The order of 3 forms of C₆H₅FO, by two-sided energy bounds

A. 2-Fluorophenol, C₆H₅FO, is the planar ring C(OH)–C(F)–CH–CH–CH–CH, numbered 1 to 6 in that order, with O7 on C1 and F8 on C2. The ring atoms lie on a circle in the yz plane, with z pointing from its centre to C1 and numbers increasing from +z towards +y, and outside bonds are radial (120° angles within substituents, O–H turned towards the next ring atom). It has C1–C2 = 1.40, C2–C3 = 1.39, C3–C4 = 1.40, C4–C5 = 1.40, C5–C6 = 1.40, C6–C1 = 1.40, C1–O7 = 1.35, C2–F8 = 1.35, O–H = 0.97 and C–H = 1.09 Å. Its state is the lowest ¹A′ in Cs, from π₁² π₂² π₃² π₄² π₅².
B. 3-Fluorophenol, C₆H₅FO, is the planar ring C(OH)–CH–C(F)–CH–CH–CH, numbered 1 to 6 in that order, with O7 on C1 and F8 on C3. The ring atoms lie on a circle in the yz plane, with z pointing from its centre to C1 and numbers increasing from +z towards +y, and outside bonds are radial (120° angles within substituents, O–H turned towards the next ring atom). It has C1–C2 = 1.41, C2–C3 = 1.39, C3–C4 = 1.39, C4–C5 = 1.40, C5–C6 = 1.40, C6–C1 = 1.40, C1–O7 = 1.35, C3–F8 = 1.34, O–H = 0.97 and C–H = 1.09 Å. Its state is the lowest ¹A′ in Cs, from π₁² π₂² π₃² π₄² π₅².
C. 4-Fluorophenol, C₆H₅FO, is the planar ring C(OH)–CH–CH–C(F)–CH–CH, numbered 1 to 6 in that order, with O7 on C1 and F8 on C4. The ring atoms lie on a circle in the yz plane, with z pointing from its centre to C1 and numbers increasing from +z towards +y, and outside bonds are radial (120° angles within substituents, O–H turned towards the next ring atom). It has C1–C2 = 1.41, C2–C3 = 1.40, C3–C4 = 1.39, C4–C5 = 1.39, C5–C6 = 1.40, C6–C1 = 1.40, C1–O7 = 1.35, C4–F8 = 1.34, O–H = 0.97 and C–H = 1.09 Å. Its state is the lowest ¹A′ in Cs, from π₁² π₂² π₃² π₄² π₅².

At each geometry Ĥ is the Coulomb Hamiltonian of 10 π electrons (48 more are frozen) in 8 orbitals: the highest occupied π orbitals of restricted Hartree–Fock in cc-pVDZ, and the virtual combinations that complete the STO-3G π space by largest overlap. Its rounded integrals define a finite-basis problem, not the continuum one. Bound the energy differences, in mEh, from k Lanczos steps on each Hartree–Fock (HF) determinant. Bounds are rounded outwards. Widths are taken from the printed bounds; other table entries, intermediate steps and diagnostics use unrounded values.

As exceptions, Ritz differences, bounds on differences and percentages based on them come from bounds that are already rounded. The percentage after “at least” is rounded down.

Count each spectrum from its own HF energy (−404.436 Eh for A), so that the first Lanczos element is a₁ = 0. Later diagonal elements are a_k, and off-diagonal ones b_k. β is the second level rounded down, proved by an untimed Cholesky factorization of the whole matrix with its lowest state lifted. Percentages are the largest uncertified weights of excitations.
form | HF energy | states | second level | β | largest part of b₁² | b₁ | a₂ | b₂
A | 0 | 1176 | 44% π₅ → π₆ | 170 | 17% π₄ π₅ → π₆ π₇ | 229.48 | 879.46 | 425.10
B | −2.64935 | 1176 | 44% π₅ → π₆ | 173 | 17% π₄ π₅ → π₆ π₇ | 227.66 | 893.27 | 431.17
C | −0.16476 | 1176 | 47% π₅ → π₆ | 170 | 17% π₄ π₅ → π₆ π₇ | 229.49 | 881.14 | 427.29

The lowest Ritz value U is an upper bound, and Temple's U − σ²/(β − U) a lower one. Lehmann's, the best from the same moments, is the lowest level after adding the diagonal element that makes β an eigenvalue. Take k = 2. For B, U = 893.27/2 − √(893.27²/4 + 227.66²) ≈ −54.68, with the residual σ = 431.17×54.68/√(227.66² + 54.68²) = 100.70, so Temple gives −54.68 − 100.70²/227.68 ≈ −99.3. Lehmann's extra element is 173 + 431.17²/(893.27 − 173 + 227.66²/173) = 355.3, which gives −91.3. For C, U = 881.14/2 − √(881.14²/4 + 229.49²) ≈ −56.19, with the residual σ = 427.29×56.19/√(229.49² + 56.19²) = 101.62, so Temple gives −56.19 − 101.62²/226.19 ≈ −101.9. Lehmann's extra element is 170 + 427.29²/(881.14 − 170 + 229.49²/170) = 348.8, which gives −93.7.

To enclose the difference between C and B (uncertified, 0.9505), start from that of the HF energies, add a bound on the first one's correlation energy, and subtract the opposite bound on the second's. The correlation energies shown use Lehmann's bound:
k | ms | correlation, B | correlation, C | Ritz difference (no bound) | Temple | Lehmann | width/difference
1 | 2 | [−299.6, 0] | [−309.8, 0] | 2.5 | [−307.4, 302.1] | [−307.4, 302.1] | 640
2 | 4 | [−91.3, −54.6] | [−93.7, −56.1] | 1.0 | [−44.9, 45.7] | [−36.7, 37.7] | 78
3 | 5 | [−72.1, −62.9] | [−73.8, −64.5] | 0.88 | [−12.9, 14.6] | [−8.5, 10.1] | 20
4 | 6 | [−67.4, −64.9] | [−69.0, −66.6] | 0.78 | [−2.7, 4.6] | [−1.7, 3.3] | 5.3
6 | 8 | [−65.74, −65.55] | [−67.25, −67.12] | 0.91 | [0.74, 1.18] | [0.78, 1.11] | 0.35
8 | 10 | [−65.627, −65.600] | [−67.154, −67.142] | 0.94 | [0.922, 1.004] | [0.930, 0.970] | 0.042
10 | 12 | [−65.616, −65.611] | [−67.148, −67.145] | 0.95 | [0.945, 0.961] | [0.947, 0.956] | 0.0095

Against the uncertified −65.61 and −67.15, the printed upper bounds at k = 4 are off by 0.71 and 0.55, which cancel to 0.16 in their difference. In the enclosure they add, along with Lehmann's 1.79 and 1.85, to 4.9 before its own rounding. The first row to prove that C lies above B is k = 6. Correlation within this space lowers the difference by at least 61%.

form | largest weights (uncertified) | correlation, k = 10 | above B | kJ/mol | CCSD(T), kJ/mol
A | 91% RHF and 2.2% π₄ π₅ → π₆ π₇ | [−67.227, −67.223] | [1.033, 1.043] | [2.71, 2.74] | 4.4
B | 91% RHF and 2.1% π₄ π₅ → π₆ π₇ | [−65.616, −65.611] | 0 | 0 | 0
C | 91% RHF and 2.3% π₄ π₅ → π₆ π₇ | [−67.148, −67.145] | [0.947, 0.956] | [2.48, 2.51] | 5.1

The last column, uncertified, correlates the valence electrons in all of cc-pVDZ. It puts C 104% above the middle of its interval, an effect of the small space that the bounds do not cover.